Bazley's bounds for two electrons on a sphere around a magnetic monopole, with screened Coulomb repulsion

Two electrons on a sphere that is pierced evenly by two flux quanta have H = ½(π₁² + π₂²) + V, with V = 8/(r + r³) along the chord r, for unit radius. The π are kinetic momenta, every Landau level is kept, and there is no Zeeman term. E is the lowest level with total angular momentum 0, whose states are spatially symmetric.

Bounds are rounded outwards (lower ones down, upper ones up). Gaps come from the printed numbers.

Write the state as f(r) times the free state in the lowest Landau level. On f, H = 1 + K + V, and means ⟨…⟩ have the weight r⁵ on [0, 2]. Here Krᵏ = ¼k(k + 6) rᵏ − k(k + 4) rᵏ⁻², so Kr² = −12 + 4r² and Kr⁴ = −32r² + 10r⁴. ⟨Krᵏ⟩ = 0 and ⟨r⟩ = 12/7 give ⟨r²⟩ = 3, ⟨r³⟩ = 16/3, ⟨r⁴⟩ = 48/5, ⟨r⁵⟩ = 192/11, ⟨r⁶⟩ = 32, ⟨r⁷⟩ = 768/13, ⟨r⁸⟩ = 768/7, ⟨r⁹⟩ = 1024/5 and ⟨r¹¹⟩ = 12288/17.

K has eigenfunctions f₀ = 1, f₁ = 1 − (1/3)r² and f₂ = 1 − (5/6)r² + (5/32)r⁴, at 0, 4 and 10, and ⟨f₁²⟩ = ⟨1 − (2/3)r² + (1/9)r⁴⟩ = 1 − 2 + 16/15 = 1/15 and ⟨f₂²⟩ = ⟨1 − (5/3)r² + (145/144)r⁴ − (25/96)r⁶ + (25/1024)r⁸⟩ = 1 − 5 + 29/3 − 25/3 + 75/28 = 1/84. If P projects on the first n, Schwarz's inequality gives Bazley's V ≥ P(PV⁻¹P)⁻¹P. K plus this smaller operator is an n × n matrix with all other levels untouched, so its levels are lower bounds. V⁻¹ = (r + r³)/8 needs
⟨f₀|r + r³|f₀⟩ = ⟨r + r³⟩ = 12/7 + 16/3 = 148/21
⟨f₀|r + r³|f₁⟩ = ⟨r + (2/3)r³ − (1/3)r⁵⟩ = 12/7 + 32/9 − 64/11 = −380/693
⟨f₁|r + r³|f₁⟩ = ⟨r + (1/3)r³ − (5/9)r⁵ + (1/9)r⁷⟩ = 12/7 + 16/9 − 320/33 + 256/39 = 3236/9009
⟨f₀|r + r³|f₂⟩ = ⟨r + (1/6)r³ − (65/96)r⁵ + (5/32)r⁷⟩ = 12/7 + 8/9 − 130/11 + 120/13 = 142/9009
⟨f₁|r + r³|f₂⟩ = ⟨r − (1/6)r³ − (211/288)r⁵ + (55/144)r⁷ − (5/96)r⁹⟩ = 12/7 − 8/9 − 422/33 + 880/39 − 32/3 = −586/9009
⟨f₂|r + r³|f₂⟩ = ⟨r − (2/3)r³ − (95/144)r⁵ + (215/288)r⁷ − (725/3072)r⁹ + (25/1024)r¹¹⟩ = 9169/153153.
Normalized, V⁻¹ ≈ [[0.8810, −0.2655, 0.01806], [−0.2655, 0.6735, −0.2886], [0.01806, −0.2886, 0.6286]], which is inverted before rounding.
n = 1 gives the level 8/(148/21) ≈ 1.135 < 4, so E − 1 ≥ 1.135.
For n = 2, inverting and adding K gives [[1.288, 0.508], [0.508, 5.685]], with lowest eigenvalue 3.4865 − √(2.1985² + 0.508²) ≈ 1.230 < 10, so E − 1 ≥ 1.230.
For n = 3, inverting and adding K gives [[1.319, 0.627, 0.250], [0.627, 6.147, 0.968], [0.250, 0.968, 12.028]], with lowest eigenvalue 1.237 < 18, so E − 1 ≥ 1.237.

Rayleigh–Ritz in the same functions gives upper bounds. Here are the bounds on E − 1, with gaps relative to V's shift of this level, about 1.24.
n | lower | upper | gap
1 | 1.135 | 1.331 | 16%
2 | 1.230 | 1.242 | 0.97%
4 | 1.23824 | 1.23852 | 0.023%
8 | 1.2384667 | 1.2384729 | 0.00050%
16 | 1.23847192 | 1.23847212 | 1.6×10⁻⁵%
32 | 1.2384720984 | 1.2384721048 | 5.2×10⁻⁷%
Even functions miss the cusp f′(0)/f(0) = 8/5. Altogether 2.2384720984 ≤ E ≤ 2.2384721048.